H₄³⁺ as a chain with a short middle bond, lowest δ state: a lower bound from the local energy, built term by term

An electron moves around these fixed nuclei, with positions (x, y, z) in bohr:
  1: charge 1 at (0, 0, −12.6)
  2: charge 1 at (0, 0, −3.5)
  3: charge 1 at (0, 0, 3.5)
  4: charge 1 at (0, 0, 12.6)
E is the lowest level that is odd in x and y. In atomic units, without the constant repulsion between the nuclei, H = −∇²/2 + V, where V is the sum over the nuclei of −(charge)/(distance from the nucleus). The lowest such state is χ = xy times a positive function, as it has no nodes beyond those that its symmetry forces. Since ∇²χ = 0, ∇²(χf) = χΔf, where Δf = ∇²f + 2∇χ·∇f/χ.
A variational calculation with many Gaussians gives E ≈ −0.3165 (computed). The task is to prove a lower bound without a basis set.

Terms that are alike share a coefficient, and are written as sums:
  Σ is over all the nuclei
  Σ_A is over nuclei 1 and 4
  Σ_B is over nuclei 2 and 3
  Σ_K is over the pair (2, 3), 7.0 apart
  Σ_L is over the pairs (1, 2) and (4, 3), 9.1 apart
Inside a sum, a is the electron's distance from the first nucleus and b from the second. So |∇a| = 1 and Δa = 6/a, and c = ∇a·∇b is the cosine of the angle between the directions to the two nuclei. Also r² = x² + y² + z².

The local energy of φ = χ exp(−S) is
  W = Hφ/φ = V + ΔS/2 − |∇S|²/2.
For any state ψ of this symmetry, integration by parts gives ⟨ψ|H − W|ψ⟩ = ∫|∇ψ − ψ∇φ/φ|²/2 ≥ 0, so E ≥ inf W (Barta's inequality). Here S must be finite inside the region. It may have cusps, but no kink across a surface, which would add a delta function to W. W is concave in the coefficients of S, so optimizing them is a convex problem with one constraint for each configuration, and only a few constraints are active. Adding a multiple of f to S changes W at the rate Δf/2 − ∇S·∇f. It can raise the best bound by at most its coefficient times the sum of these rates, weighted by the active constraints' Lagrange multipliers. Limits are for ε → 0⁺. Where W diverges, the constraint is that its leading coefficient is not negative, and the rates are those of that coefficient. The rates use the printed coefficients. Multipliers and optimized values are only computed. The multipliers add up to 1, apart from those where W diverges, and negligible ones are left out. “Proved” means that W ≥ the bound was verified for all configurations by interval arithmetic on boxes, with 1/r as a coordinate far away, and with each pole bounded through its coefficient. Proved bounds are rounded down, and the gaps and their percentages come from the bounds and E as printed.

Start with S = α Σ_A(a) + β Σ_B(a), a product of orbitals on all the nuclei. W's poles at the nuclei must not be negative, so α ≥ 1/3 and β ≥ 1/3. But far away all the ∇a are parallel, so |∇S|² tends to at least 16/9, and the best bound is only −8/9. S needs each cusp only near its own nucleus.

Each new term comes from a scan of simple ones, with additive constants sized from the variational calculation. Every candidate in turn is added, with all the coefficients roughly optimized, and one is picked by how close its bound comes to the computed E, with a penalty for a long formula. The other candidates shown are sampled afterwards, favouring those that gain, but leaving out any that beat it or nearly tie. Pairs of the candidates shown are tried too, though some may be skipped. A pair is kept only if it looks clearly better than those tried that include the term picked and have no tiny coefficient. The search also tries dropping a term that it added earlier, or changing any additive constant in it. These tries are reported only when they are adopted.

Round 1. About 110 candidates are tried for a term γf, including these:
  f = Σ_B(√(100 + a²)), Δf = Σ_B(7/√(100 + a²) − a²/((100 + a²)√(100 + a²))).
  f = Σ_K(1/(a² + b²)), Δf = Σ_K(−28/(a² + b²)² + 8a²/(a² + b²)³ + 8b²/(a² + b²)³ + 16abc/(a² + b²)³).
  f = Σ_L((a − b)³), Δf = Σ_L(−18a²/b + 66a + 18b²/a − 66b − 12ac + 12bc).
  f = ln(0.5 Σ_A(exp(−0.25a)) + Σ_B(exp(−0.25a))).
With all the coefficients optimized again:
  f | best γ | bound
  Σ_B(√(100 + a²)) | −0.48 | −0.3350
  Σ_K(1/(a² + b²)) | no gain (meaning under about 1% of what is left to gain)
  Σ_L((a − b)³) | no gain
  ln(0.5 Σ_A(exp(−0.25a)) + Σ_B(exp(−0.25a))) | −1.4 | −0.3196
Keep ln(0.5 Σ_A(exp(−0.25a)) + Σ_B(exp(−0.25a))), so that S = α Σ_A(a) + β Σ_B(a) + γ ln(0.5 Σ_A(exp(−0.25a)) + Σ_B(exp(−0.25a))).
With γ = −1.36, β = 0.086 and α = 0.087, E ≥ −0.3197 is proved, which leaves a gap of 0.0032 to the computed E.
At the optimum, the active constraints are:
  (1) (5.5, 0, 0), 6.5 from nuclei 2 and 3: multiplier 0.92
  (2) (0, 0, 16.3), 3.7 from nucleus 4: multiplier 0.08

Round 2. About 110 candidates are tried for a term δf, including these:
  f = 1/Σ(1/(3 + a)), for which, with m for the sum, ∇m = Σ((−1/(3 + a)²)∇a), Δm = Σ(2/(3 + a)³ − 6/(a(3 + a)²)) and Δf = 2|∇m|²/m³ − Δm/m².
  f = Σ_B(1/(10 + a²)), Δf = Σ_B(8a²/(10 + a²)³ − 14/(10 + a²)²).
  f = 1/Σ(1/(10 + a)), for which, with m for the sum, ∇m = Σ((−1/(10 + a)²)∇a), Δm = Σ(2/(10 + a)³ − 6/(a(10 + a)²)) and Δf = 2|∇m|²/m³ − Δm/m².
  f = ln(100 + r²), Δf = 14/(100 + r²) − 4r²/(100 + r²)².
  f = ln(Σ(exp(−0.25a))), for which, with m for the sum, ∇m = Σ((−0.25 exp(−0.25a))∇a), Δm = Σ((0.0625 − 1.5/a) exp(−0.25a)) and Δf = Δm/m − |∇m|²/m².
The rates are left out, because not all their weighted sums are reliable.
With all the coefficients optimized again:
  f | best δ | bound
  1/Σ(1/(3 + a)) | −0.14 | −0.3192
  Σ_B(1/(10 + a²)) | 1.5 | −0.3180
  1/Σ(1/(10 + a)) | −0.71 | −0.3186
  ln(100 + r²) | 0.45 | −0.3179
  ln(Σ(exp(−0.25a))) | 0.65 | −0.3193
Keep ln(100 + r²), so that S = α Σ_A(a) + β Σ_B(a) + γ ln(0.5 Σ_A(exp(−0.25a)) + Σ_B(exp(−0.25a))) + δ ln(100 + r²).
With δ = 0.45, γ = −1.35, β = 0.06 and α = 0.093, E ≥ −0.31788 is proved, which leaves a gap of 0.0014.
At the optimum, the active constraints are:
  (1) (6, 0, 0), 6.9 from nuclei 2 and 3: multiplier 0.631
  (2) (5.7, 0, 4.5), 5.8 from nucleus 3: multiplier 0.36
  (3) (0, 0, 16), 3.4 from nucleus 4: multiplier 0.009
  (4) (ε, 0, 3.5), on nucleus 3: εW → 3β − 0.608γ − 1 (to three digits), multiplier 0.016

Round 3. About 100 candidates are tried for a term ηf, including these:
  f = Σ_K(ln(10 + (a − b)²)), Δf = Σ_K(12(a − b)/(a(10 + (a − b)²)) − 12(a − b)/(b(10 + (a − b)²)) + 4(1 − c)/(10 + (a − b)²) + 8(a − b)²(c − 1)/(10 + (a − b)²)²).
  f = Σ_B(√(100 + a²)).
  f = Σ_L(1/(a² + b²)), Δf = Σ_L(−28/(a² + b²)² + 8a²/(a² + b²)³ + 8b²/(a² + b²)³ + 16abc/(a² + b²)³).
  f = Σ_A(ln(10 + a²)), Δf = Σ_A(14/(10 + a²) − 4a²/(10 + a²)²).
  f = √(100 + r²), Δf = 7/√(100 + r²) − r²/((100 + r²)√(100 + r²)).
  f = Σ_L(ln(10 + (a − b)²)), Δf = Σ_L(12(a − b)/(a(10 + (a − b)²)) − 12(a − b)/(b(10 + (a − b)²)) + 4(1 − c)/(10 + (a − b)²) + 8(a − b)²(c − 1)/(10 + (a − b)²)²).
  f = Σ_A(√(100 + a²)), Δf = Σ_A(7/√(100 + a²) − a²/((100 + a²)√(100 + a²))).
The rates are left out, because not all their weighted sums are reliable.
With all the coefficients optimized again:
  f | best η | bound
  Σ_K(ln(10 + (a − b)²)) | 0.0018 | −0.31782
  Σ_B(√(100 + a²)) | 0.015 | −0.31761
  Σ_L(1/(a² + b²)) | 1.1 | −0.31772
  Σ_A(ln(10 + a²)) | −0.11 | −0.31748
  √(100 + r²) | 0.027 | −0.31761
  Σ_L(ln(10 + (a − b)²)) | −0.015 | −0.31781
  Σ_A(√(100 + a²)) | 0.046 | −0.31744
Keep Σ_A(√(100 + a²)), so that S = α Σ_A(a) + β Σ_B(a) + γ ln(0.5 Σ_A(exp(−0.25a)) + Σ_B(exp(−0.25a))) + δ ln(100 + r²) + η Σ_A(√(100 + a²)).
With η = 0.05, δ = 0.46, γ = −1.402, β = 0.0499 and α = 0.0614, E ≥ −0.31746 is proved, which leaves a gap of 0.00096.
At the optimum, the active constraints are:
  (1) (6.9, 0, 0), 7.7 from nuclei 2 and 3: multiplier 0.54
  (2) (5.6, 0, 5.1), 5.8 from nucleus 3: multiplier 0.31
  (3) (2, 0, 0), 4.0 from nuclei 2 and 3: multiplier 0.12
  (4) (0, 0, 15.4), 2.8 from nucleus 4: multiplier 0.03
  (5) (ε, 0, 3.5), on nucleus 3: εW → 3β − 0.608γ − 1 (to three digits), multiplier 0.00087

Round 4. About 90 candidates are tried for a term ζf, including these:
  f = 1/(10 + r²), Δf = 8r²/(10 + r²)³ − 14/(10 + r²)².
  f = Σ_B(1/(100 + a²)), Δf = Σ_B(8a²/(100 + a²)³ − 14/(100 + a²)²).
  f = ln(Σ(exp(−0.4a))), for which, with m for the sum, ∇m = Σ((−0.4 exp(−0.4a))∇a), Δm = Σ((0.16 − 2.4/a) exp(−0.4a)) and Δf = Δm/m − |∇m|²/m².
Two more from the sample are left out, because their weighted sums of rates are unreliable.
With all the coefficients optimized again:
  f | rates at (1), (2), (3), (4), (5) | weighted sum | best ζ | bound
  1/(10 + r²) | 0.0011, 0.00085, −0.024, 0.00029, 0 | −0.0020 | −0.058 | −0.31738
  Σ_B(1/(100 + a²)) | 0.00014, 0.000096, −0.00080, 0.00030, 0 | 0.000018 | 4.7 | −0.31742
  ln(Σ(exp(−0.4a))) | 0.053, 0.016, −0.18, −0.15, −1.1 | 0.0065 | 0.23 | −0.31694
Keep ln(Σ(exp(−0.4a))), so that S = α Σ_A(a) + β Σ_B(a) + γ ln(0.5 Σ_A(exp(−0.25a)) + Σ_B(exp(−0.25a))) + δ ln(100 + r²) + η Σ_A(√(100 + a²)) + ζ ln(Σ(exp(−0.4a))).
With ζ = 0.23, η = 0.085, δ = 0.35, γ = −1.904, β = 0.0356 and α = 0.0411, E ≥ −0.31695 is proved, which leaves a gap of 0.00045.
At the optimum, the active constraints are:
  (1) (6.7, 0, 3.4), 6.7 from nucleus 3: multiplier 0.794
  (2) (3, 0, 2), 3.4 from nucleus 3: multiplier 0.2
  (3) (0, 0, 13.5), 0.90 from nucleus 4: multiplier 0.006

Round 5. About 80 candidates are tried for a term κf, including these:
  f = Σ_L(b/(2 + a)), Δf = Σ_L(6/(b(2 + a)) − 6b/(a(2 + a)²) − 2c/(2 + a)² + 2b/(2 + a)³).
  f = ln(Σ(1/(3 + a)⁴)), for which, with m for the sum, ∇m = Σ((−4/(3 + a)⁵)∇a), Δm = Σ(20/(3 + a)⁶ − 24/(a(3 + a)⁵)) and Δf = Δm/m − |∇m|²/m².
  f = Σ_L(a/(a + b)), Δf = Σ_L(6/(a(a + b)) − 2(4 + c)/(a + b)² − 6a/(b(a + b)²) + 4a(1 + c)/(a + b)³).
One more from the sample is left out, because its weighted sum of rates is unreliable.
With all the coefficients optimized again:
  f | rates at (1), (2), (3) | weighted sum | best κ | bound
  Σ_L(b/(2 + a)) | −0.013, 0.048, −3.0 | −0.019 | −0.022 | −0.31678
  ln(Σ(1/(3 + a)⁴)) | 0.061, −0.21, −2.6 | −0.0092 | −0.0078 | −0.31690
  Σ_L(a/(a + b)) | 0.0072, −0.028, 0.22 | 0.0014 | 0.25 | −0.31676
Keep Σ_L(a/(a + b)), so that S = α Σ_A(a) + β Σ_B(a) + γ ln(0.5 Σ_A(exp(−0.25a)) + Σ_B(exp(−0.25a))) + δ ln(100 + r²) + η Σ_A(√(100 + a²)) + ζ ln(Σ(exp(−0.4a))) + κ Σ_L(a/(a + b)).
With κ = 0.25, ζ = 0.26, η = 0.11, δ = 0.17, γ = −2.023, β = 0.0494 and α = 0.00657, E ≥ −0.31677 is proved, which leaves a gap of 0.00027.

So far, S = 0.00657 Σ_A(a) + 0.0494 Σ_B(a) − 2.023 ln(0.5 Σ_A(exp(−0.25a)) + Σ_B(exp(−0.25a))) + 0.17 ln(100 + r²) + 0.11 Σ_A(√(100 + a²)) + 0.26 ln(Σ(exp(−0.4a))) + 0.25 Σ_L(a/(a + b))
gives E ≥ −0.31677. The gap is 0.085% of the binding energy, −E.

The search went further. Those steps are left out, as each gained little or was not proved, but they did lead to a better bound. The best one proved is E ≥ −0.31674, which leaves a gap of 0.00024, and comes from
  S = 0.0116 Σ_A(a) + 0.0524 Σ_B(a) − 2.028 ln(0.5 Σ_A(exp(−0.25a)) + Σ_B(exp(−0.25a))) + 0.15 ln(100 + r²) + 0.103 Σ_A(√(100 + a²)) + 0.286 ln(Σ(exp(−0.4a))) + 0.26 Σ_L(a/(a + b)) − 0.01 ln(0.7 Σ_A(exp(−0.6a)) + Σ_B(exp(−0.6a))).